Which occupied and virtual blocks of T1 and T2 matter: two B–N π bonds and one N–H σ bond of iminoborane

Iminoborane (BH₂N, SMILES B=N). It lies along z. Bond lengths in Å: B–N 1.24; N–H4 0.99. We keep 6 electrons in 6 localized RHF/cc-pVDZ orbitals, and freeze the other 8. Filled in the mean field: 1 = σ(N–H4), 2 = πx(B–N), 3 = πy(B–N). Empty: 4 = πx*(B–N), 5 = πy*(B–N), 6 = σ*(N–H4).

H = Σ h_pq E_pq + ½ Σ (pq|rs)(E_pq E_rs − δ_qr E_ps), where E_pq = a_p†a_q + b_p†b_q, and a and b annihilate up and down electrons. Our bounds are for this finite model, defined by these rounded integrals, with h_pq = h_qp, (pq|rs) = (qp|rs) = (rs|pq) and all others zero. All energies are in millihartree.
h11 = −3528, h22 = −2862, h33 = −2862, h44 = −2046, h55 = −2046, h66 = −2328, h16 = −482, h24 = 555, h35 = 555
(11|11) = 786, (11|22) = 490, (11|33) = 490, (11|44) = 375, (11|55) = 375, (11|66) = 696, (22|22) = 539, (22|33) = 492, (22|44) = 447, (22|55) = 417, (22|66) = 444, (33|33) = 539, (33|44) = 417, (33|55) = 447, (33|66) = 444, (44|44) = 466, (44|55) = 428, (44|66) = 342, (55|55) = 466, (55|66) = 342, (66|66) = 691
(12|12) = 38, (13|13) = 38, (14|14) = 24, (15|15) = 24, (16|16) = 166, (23|23) = 24, (24|24) = 114, (25|25) = 11, (26|26) = 18, (34|34) = 11, (35|35) = 114, (36|36) = 18, (45|45) = 19, (46|46) = 14, (56|56) = 14
(11|16) = 69, (11|24) = −157, (11|35) = −157, (22|16) = 114, (22|24) = −102, (22|35) = −88, (33|16) = 114, (33|24) = −88, (33|35) = −102, (44|16) = 85, (44|24) = −7, (44|35) = −11, (55|16) = 85, (55|24) = −11, (55|35) = −7, (66|16) = 11, (66|24) = −137, (66|35) = −137
(12|14) = −29, (12|26) = 21, (12|46) = −19, (13|15) = −29, (13|36) = 21, (13|56) = −19, (14|26) = −17, (14|46) = 16, (15|36) = −17, (15|56) = 16, (16|24) = −52, (16|35) = −52, (23|25) = −7, (23|34) = −7, (23|45) = 15, (24|35) = 91, (25|34) = 11, (25|45) = 2, (26|46) = −15, (34|45) = 2, (36|56) = −15

We want the energy E of the lowest singlet to within 1, using only some blocks of the three-index conditions. A block takes each factor from one class of the mean field's orbitals: occupied (o), {1,2,3}; virtual (v), {4,5,6}. The variational 2-RDM (two-electron reduced density matrix) lower bound, or bootstrap, is a semidefinite program. Its unknowns are the one- and two-body moments (expectation values), and it minimizes ⟨H⟩ under conditions that the true state meets. The moments that it finds, the minimizer, need not be those of any state. They can be taken real, and averaged over spin rotations and the changes of orbitals' signs that leave H unchanged. We start with the sum rules ⟨N⟩ = 6, ⟨E_pq N⟩ = 6⟨E_pq⟩ and ⟨S²⟩ = 0, and with ⟨O†O⟩ ≥ 0 for every O that removes two electrons (the P condition), adds two (Q) or moves one (G). At each step we try further conditions, shortlist them, and from that list keep the cheapest that meets the target, or else the cheapest that gains at least nine tenths as much as the best. A new block can be a matrix of its own, or share one with other blocks, which adds the entries between them. If it joins the last matrix that we kept, we count only the rise in cost.

For orbital 1, say, α1 = a1†a1, β1 = b1†b1, α1′ = 1 − α1, n1 = E11, m1 = 2 − n1, S1 is its spin, and z1 and d1 project on zero and double occupation. A configuration lists the number of electrons in each orbital. The upper bound comes from a truncated configuration-interaction (CI) trial state, here CI with a fixed number of electrons in each group of orbitals (2 in {1,6}, 2 in {2,4}, 2 in {3,5}), at −11022.73. Its main configurations, with their weights rounded down, are 222000 94.3%, 211110 1.8%, 202200 1.1%, 220020 1.1%, 022002 0.60%, 112101 0.20%. We build several such states with the help of full CI, which is affordable here, and pick one with a small error. Full CI also guides the search, by showing how much is left to gain. Numbers are computed in floating point unless they are called proved. Proved bounds are rounded outwards. Unproved energies and gains can be off by 1 in their last digit, as we round them so that they add up. Working uses the printed numbers, an expectation value given without working uses the unrounded moments, and a 0 may be a small number rounded.

Step 1. P, Q and G give −11028.22, which leaves a gap of 5.49. We show a few of the moments, rounded, in units of 10⁻⁴. We mostly pick ones that differ a lot from the trial state's, or that a test below depends on.
moment | meaning | trial state | minimizer
z1 | σ(N–H4) empty | 64 | 90
m1n6 | holes in σ(N–H4) times electrons in σ*(N–H4) | 298 | 372
m3n6 | holes in πy(B–N) times electrons in σ*(N–H4) | 31 | 99
n4n6 | electrons in πx*(B–N) times electrons in σ*(N–H4) | 31 | 100
n5n6 | electrons in πy*(B–N) times electrons in σ*(N–H4) | 31 | 100
E21² | a pair from σ(N–H4) to πx(B–N) | 0 | 58
E42E53 | electrons from πx(B–N) to πx*(B–N) and from πy(B–N) to πy*(B–N) | −2594 | −2852
Against the trial state, the minimizer changes the terms of H that move no electrons by +8.0. Among the others, it saves most on moving two electrons from πx(B–N) and πy(B–N) to πx*(B–N) and πy*(B–N) (−4.4), then a pair from σ(N–H4) to σ*(N–H4) (−3.4), then a pair from πx(B–N) to πx*(B–N) (−1.4).
With K = n4 + n5 + n6 electrons excited, ⟨K(K − 1)⟩/⟨K⟩ would be 1 for double excitations alone. It is 1.06 in the trial state and 1.33 in the minimizer, whose excitations come in larger bunches.

To find the numbered tests, we scan thousands of simple three-index inequalities at the minimizer, and pick a few that it breaks, favouring short ones with a large estimated gain.

Erdahl's T1 condition is ⟨O†O + OO†⟩ ≥ 0 for any sum O of products of three annihilators. The three-body terms cancel.
(1) This tests the amplitude for moving two electrons from σ(N–H4) and πy*(B–N) to πy(B–N) and σ*(N–H4) with the T1 operators u = b1a3a6, v = a1b3a6 and w = a1b1a5, writing (u,v) for ⟨u†v + vu†⟩.
(u,u) = ⟨β1α3α6 + β1′α3′α6′⟩ = ⟨½ n6 + ¼ m1m3 − ¼ m1n6 − ¼ m3n6 − ⅓ S1·S3 − ⅓ S1·S6 + ⅓ S3·S6⟩ = ½(193) + ¼(98) − ¼(372) − ¼(99) − ⅓(0) − ⅓(−10) + ⅓(0) ≈ 6.6
(v,v) = ⟨α1β3α6 + α1′β3′α6′⟩ = ⟨½ n6 + ¼ m1m3 − ¼ m1n6 − ¼ m3n6 − ⅓ S1·S3 + ⅓ S1·S6 − ⅓ S3·S6⟩ = ½(193) + ¼(98) − ¼(372) − ¼(99) − ⅓(0) + ⅓(−10) − ⅓(0) ≈ −0.1, which is already impossible
(w,w) = ⟨α1β1α5 + α1′β1′α5′⟩ = ⟨½ n5 + z1 − ½ m1n5⟩ = ½(537) + 90 − ½(98) = 309.5
(u,v) = ⟨−a1†b3†b1a3⟩ = ⟨⅔ S1·S3⟩ = ⅔(0) = 0
(u,w) = ⟨−a3†a6†a5a1⟩ = ⟨−⅙ E31E65 + ⅙ E61E35⟩ = −⅙(254) + ⅙(−239) ≈ −82
(v,w) = ⟨a6†b3†b1a5⟩ = ⟨⅓ E31E65 + ⅙ E61E35⟩ = ⅓(254) + ⅙(−239) ≈ 45
For O = 3u − 2v + w, (O,O) = 9(6.6) + 4(−0.1) + 309.5 − 12(0) + 6(−82) − 4(45) = −303.5, which is impossible. The trial state gives 34.

T2 is like T1, but for products of a creator followed by two annihilators.
(2) This tests the amplitude for moving two electrons from σ(N–H4) and πx*(B–N) to πx(B–N) and σ*(N–H4) with the T2 operators u = b1†a1a6, v = b1†a2a4 and w = b2†a1a4.
(u,u) = ⟨α1β1′α6 + α1′β1α6′⟩ = ⟨½ m1 − z1 + ⅔ S1·S6⟩ = ½(193) − 90 + ⅔(−10) ≈ −0.2, which is already impossible
(v,v) = ⟨β1′α2α4 + β1α2′α4′⟩ = ⟨½ m2 − ¼ m1m2 + ¼ m1n4 − ¼ m2n4 + ⅓ S1·S2 + ⅓ S1·S4 + ⅓ S2·S4⟩ = ½(537) − ¼(98) + ¼(98) − ¼(841) + ⅓(0) + ⅓(1) + ⅓(−165) ≈ 3.6
(w,w) = ⟨α1β2′α4 + α1′β2α4′⟩ = ⟨½ m1 − ¼ m1m2 − ¼ m1n4 + ¼ m2n4 + ⅓ S1·S2 + ⅓ S1·S4 + ⅓ S2·S4⟩ = ½(193) − ¼(98) − ¼(98) + ¼(841) + ⅓(0) + ⅓(1) + ⅓(−165) ≈ 203
(u,v) = ⟨a1†a6†a4a2⟩ = ⟨⅙ E12E64 − ⅙ E62E14⟩ = ⅙(32) − ⅙(32) = 0
(u,w) = ⟨−a6†b2†b1a4⟩ = ⟨−⅓ E21E64 − ⅙ E61E24⟩ = −⅓(254) − ⅙(−239) ≈ −45
(v,w) = ⟨−a2†b2†b1a1⟩ = ⟨−½ E21²⟩ = −½(58) = −29
For O = 4u + 2v + w, (O,O) = 16(−0.2) + 4(3.6) + 203 + 16(0) + 8(−45) + 4(−29) ≈ −262, which is impossible. The trial state gives 121.

A condition's cost is its number of Lagrange multipliers: one for an equation or inequality, and r(r + 1)/2 for each spin block with r rows, which makes 2034 for P, Q and G. Its least eigenvalue is that of its matrix at the current minimizer, in the moments' units, with a row for each distinct product of operators. Its gain is the rise in the bound when we add it and solve again.
condition | cost | least eigenvalue | gain
T1 on ooo | 37 | 9462 | 0.00
T1 on oov | 423 | −35 | 2.24
T1 on ovv | 423 | −35 | 1.70
T1 on vvv | 37 | 9462 | 0.00
T2 on o†oo | 423 | 6.5 | 0.00
T2 on o†ov | 1863 | −23 | 1.76
T2 on o†vv | 423 | 9425 | 0.00
T2 on v†oo | 423 | 9424 | 0.00
T2 on v†ov | 1863 | −25 | 1.30
T2 on v†vv | 423 | 7.1 | 0.00
We keep T1 on oov, and the gap falls to 3.25.

Step 2.
moment | meaning | trial state | minimizer
m2 | holes in πx(B–N) | 481 | 546
m3 | holes in πy(B–N) | 481 | 546
E65² | a pair from πy*(B–N) to σ*(N–H4) | 0 | 34
E21E64 | electrons from σ(N–H4) to πx(B–N) and from πx*(B–N) to σ*(N–H4) | 223 | 269
E42E53 | electrons from πx(B–N) to πx*(B–N) and from πy(B–N) to πy*(B–N) | −2594 | −2725

(3) This tests the amplitude for moving a pair from πy*(B–N) to σ*(N–H4) with the T1 operators u = a1a6b6, v = a1a3b5 and w = a1a5b5.
(u,u) = ⟨α1α6β6 + α1′α6′β6′⟩ = ⟨½ m1 + d6 − ½ m1n6⟩ = 0
(v,v) = ⟨α1α3β5 + α1′α3′β5′⟩ = ⟨½ n5 + ¼ m1m3 − ¼ m1n5 − ¼ m3n5 + ⅓ S1·S3 − ⅓ S1·S5 − ⅓ S3·S5⟩ = 106
(w,w) = ⟨α1α5β5 + α1′α5′β5′⟩ = ⟨½ m1 + d5 − ½ m1n5⟩ = 204
(u,v) = ⟨a6†b6†b5a3⟩ = ⟨½ E63E65⟩ = 11
(u,w) = ⟨a6†b6†b5a5⟩ = ⟨½ E65²⟩ = 17
(v,w) = ⟨−a5†a3α1′ + a5†a3β5⟩ = ⟨½ E53n5 − ⅙ E53m1 − ⅙ E51E13⟩ = −49
For O = 8u − v − w, (O,O) = 64(0) + 106 + 204 − 16(11) − 16(17) + 2(−49) = −236, which is impossible. The trial state gives 210.

(4) This tests the amplitude for moving two electrons from σ(N–H4) and πx*(B–N) to πx(B–N) and σ*(N–H4) with the T2 operators u = b1†a1a6, v = b2†a1a4 and w = b3†a1a5.
(u,u) = ⟨α1β1′α6 + α1′β1α6′⟩ = ⟨½ m1 − z1 + ⅔ S1·S6⟩ = 11
(v,v) = ⟨α1β2′α4 + α1′β2α4′⟩ = ⟨½ m1 − ¼ m1m2 − ¼ m1n4 + ¼ m2n4 + ⅓ S1·S2 + ⅓ S1·S4 + ⅓ S2·S4⟩ = 206
(w,w) = ⟨α1β3′α5 + α1′β3α5′⟩ = ⟨½ m1 − ¼ m1m3 − ¼ m1n5 + ¼ m3n5 + ⅓ S1·S3 + ⅓ S1·S5 + ⅓ S3·S5⟩ = 206
(u,v) = ⟨−a6†b2†b1a4⟩ = ⟨−⅓ E21E64 − ⅙ E61E24⟩ = −48
(u,w) = ⟨−a6†b3†b1a5⟩ = ⟨−⅓ E31E65 − ⅙ E61E35⟩ = −48
(v,w) = ⟨−a5†b2†b3a4⟩ = ⟨−⅓ E23E54 − ⅙ E53E24⟩ = 52
For O = 5u + v + w, (O,O) = 25(11) + 206 + 206 + 10(−48) + 10(−48) + 2(52) = −169, which is impossible. The trial state gives 72.

From here on we list a block on its own only if its least eigenvalue is negative, and among the six lowest for single blocks. We try only a few shared matrices: up to five that add a block to the last matrix that we kept and, from step 3, up to two that pair new blocks of the other type, T1 or T2. Where there are more to choose from, we compare their least eigenvalues, and favour low ones. We solve with 12 conditions, and list 6.
condition | cost | least eigenvalue | gain
T1 on ovv | 423 | −2.4 | 0.05
T2 on o†ov | 1863 | −6.8 | 0.29
T2 on v†ov | 1863 | −5.5 | 0.11
T1 on oov and ooo in one matrix | 262 | −1.2 | 0.03
T1 on oov and ovv in one matrix | 1233 | −11 | 0.41
T1 on oov and vvv in one matrix | 262 | −3.3 | 0.10
The last addition has cut the gain of T1 on ovv from 1.70 to 0.05. We keep T1 on oov and ovv in one matrix, and the gap falls to 2.84.

Step 3. The unit is now 10⁻⁵.
moment | meaning | trial state | minimizer
d6 | σ*(N–H4) doubly occupied | 637 | 672
m2 | holes in πx(B–N) | 4812 | 5332
m3 | holes in πy(B–N) | 4812 | 5332
E21E64 | electrons from σ(N–H4) to πx(B–N) and from πx*(B–N) to σ*(N–H4) | 2226 | 2576
E42E53 | electrons from πx(B–N) to πx*(B–N) and from πy(B–N) to πy*(B–N) | −25939 | −27362

(5) This tests the amplitude for moving two electrons from σ(N–H4) and πx*(B–N) to πx(B–N) and σ*(N–H4) with the T2 operators u = b6†a1a6, v = b4†a2a6 and w = b5†a3a6.
(u,u) = ⟨α1α6β6′ + α1′α6′β6⟩ = ⟨½ n6 − d6 + ⅔ S1·S6⟩ = 113
(v,v) = ⟨α2β4′α6 + α2′β4α6′⟩ = ⟨½ n6 + ¼ m2n4 − ¼ m2n6 − ¼ n4n6 + ⅓ S2·S4 + ⅓ S2·S6 + ⅓ S4·S6⟩ = 2106
(w,w) = ⟨α3β5′α6 + α3′β5α6′⟩ = ⟨½ n6 + ¼ m3n5 − ¼ m3n6 − ¼ n5n6 + ⅓ S3·S5 + ⅓ S3·S6 + ⅓ S5·S6⟩ = 2106
(u,v) = ⟨−a2†b6†b4a1⟩ = ⟨−⅓ E21E64 − ⅙ E61E24⟩ = −447
(u,w) = ⟨−a3†b6†b5a1⟩ = ⟨−⅓ E31E65 − ⅙ E61E35⟩ = −447
(v,w) = ⟨−a2†b5†b4a3⟩ = ⟨−⅓ E23E54 − ⅙ E53E24⟩ = 500
For O = 7u + v + w, (O,O) = 49(113) + 2106 + 2106 + 14(−447) + 14(−447) + 2(500) = −1767, which is impossible. The trial state gives 719.

We solve with 12 conditions, and list 6.
condition | cost | least eigenvalue | gain
T2 on o†ov | 1863 | −41 | 0.22
T2 on v†ov | 1863 | −47 | 0.20
T1 on oov, ovv and ooo in one matrix | 487 | −18 | 0.09
T1 on oov, ovv and vvv in one matrix | 487 | −26 | 0.16
T2 on o†oo and v†ov in one matrix | 3987 | −61 | 0.29
T2 on o†vv and v†ov in one matrix | 3987 | −58 | 0.24
The last addition has raised the gain of T2 on v†ov from 0.11 to 0.20. We keep T2 on o†oo and v†ov in one matrix, and the gap falls to 2.55.

Step 4. The unit is now 10⁻⁴.
moment | meaning | trial state | minimizer
m2 | holes in πx(B–N) | 481 | 523
n4 | electrons in πx*(B–N) | 481 | 524
n5 | electrons in πy*(B–N) | 481 | 524
E42² | a pair from πx(B–N) to πx*(B–N) | −2171 | −2270
E42E53 | electrons from πx(B–N) to πx*(B–N) and from πy(B–N) to πy*(B–N) | −2594 | −2726
Against the trial state, the minimizer changes the terms of H that move no electrons by +4.38. Among the others, it saves most on moving two electrons from πx(B–N) and πy(B–N) to πx*(B–N) and πy*(B–N) (−2.33), then a pair from πx(B–N) to πx*(B–N) (−1.13), then a pair from πy(B–N) to πy*(B–N) (−1.13).

We solve with 10 conditions, and list 4.
condition | cost | least eigenvalue | gain
T2 on o†oo, v†ov and o†ov in one matrix | 7209 | −0.66 | 0.05
T2 on o†oo, v†ov and o†vv in one matrix | 2934 | −0.85 | 0.16
T2 on o†oo, v†ov and v†oo in one matrix | 2934 | −1.5 | 0.04
T2 on o†oo, v†ov and v†vv in one matrix | 2934 | −0.34 | 0.04
We keep T2 on o†oo, v†ov and o†vv in one matrix, and the gap falls to 2.39.

Step 5.
moment | meaning | trial state | minimizer
m2 | holes in πx(B–N) | 481 | 520
n4 | electrons in πx*(B–N) | 481 | 521
n5 | electrons in πy*(B–N) | 481 | 521
E42² | a pair from πx(B–N) to πx*(B–N) | −2171 | −2261
E42E53 | electrons from πx(B–N) to πx*(B–N) and from πy(B–N) to πy*(B–N) | −2594 | −2731

We solve with 9 conditions, and list 4.
condition | cost | least eigenvalue | gain
T2 on o†oo, v†ov, o†vv and o†ov in one matrix | 8910 | −2.3 | 0.10
T2 on o†oo, v†ov, o†vv and v†oo in one matrix | 3744 | −1.6 | 0.04
T2 on o†oo, v†ov, o†vv and v†vv in one matrix | 3744 | −0.74 | 0.03
T1 on ooo and vvv in one matrix | 139 | 9437 | 0.00
We keep T2 on o†oo, v†ov, o†vv and o†ov in one matrix, and the gap falls to 2.29.

Step 6.
moment | meaning | trial state | minimizer
m2 | holes in πx(B–N) | 481 | 515
n4 | electrons in πx*(B–N) | 481 | 515
n5 | electrons in πy*(B–N) | 481 | 515
E42² | a pair from πx(B–N) to πx*(B–N) | −2171 | −2234
E42E53 | electrons from πx(B–N) to πx*(B–N) and from πy(B–N) to πy*(B–N) | −2594 | −2718

We solve with 7 conditions, and list 3.
condition | cost | least eigenvalue | gain
T2 on o†oo, v†ov, o†vv, o†ov and v†oo in one matrix | 5445 | −12 | 0.87
T2 on o†oo, v†ov, o†vv, o†ov and v†vv in one matrix | 5445 | −7.0 | 0.79
T1 on ooo and vvv in one matrix | 139 | 9443 | 0.00
We keep T2 on o†oo, v†ov, o†vv, o†ov and v†oo in one matrix, and the gap falls to 1.42.

Step 7.
moment | meaning | trial state | minimizer
m2 | holes in πx(B–N) | 481 | 495
n4 | electrons in πx*(B–N) | 481 | 496
n5 | electrons in πy*(B–N) | 481 | 496
E41² | a pair from σ(N–H4) to πx*(B–N) | 0 | −202
E42E53 | electrons from πx(B–N) to πx*(B–N) and from πy(B–N) to πy*(B–N) | −2594 | −2635
Against the trial state, the minimizer changes the terms of H that move no electrons by +1.78. Among the others, it saves most on moving two electrons from πx(B–N) and πy(B–N) to πx*(B–N) and πy*(B–N) (−0.75), then a pair from σ(N–H4) to πx*(B–N) (−0.48), then a pair from σ(N–H4) to πy*(B–N) (−0.48).

We solve with 5 conditions, and list 2.
condition | cost | least eigenvalue | gain
T2 on o†oo, v†ov, o†vv, o†ov, v†oo and v†vv in one matrix | 6255 | −1.9 | 0.17
T1 on ooo and vvv in one matrix | 139 | 9461 | 0.00
We keep T2 on o†oo, v†ov, o†vv, o†ov, v†oo and v†vv in one matrix, and the gap falls to 1.25.

We stop here, at our limit of seven steps.

T2′ extends T2 by letting each of its two squares add its own single annihilators, on any of the same orbitals, to O.
These seven additions cost 29187, and fall short of the target. Leaving out each matrix in turn would lose 0.00 and 1.59. For comparison, P, Q and G would leave 2.64 with all of T1 at a cost of 2695, or 1.25 with all of T2′ at a cost of 30201.

For the conditions that we kept, the Lagrange multipliers write H as a constant plus terms with nonnegative expectation values (a sum-of-squares certificate, too long to print). Rounding them and the trial state, checking in exact arithmetic and rounding the result outwards proves −11023.99 ≤ E ≤ −11022.72.
Evaluating the certificate in the trial state shows where the remaining gap is, rounded so as to add up: 0.04 in P, 0.05 in Q, 0.10 in G and 1.06 in T2 on o†oo, v†ov, o†vv, o†ov, v†oo and v†vv in one matrix. The other condition has under 0.01. Full CI gives −11023.63, so 0.90 of the gap is the trial state's own error.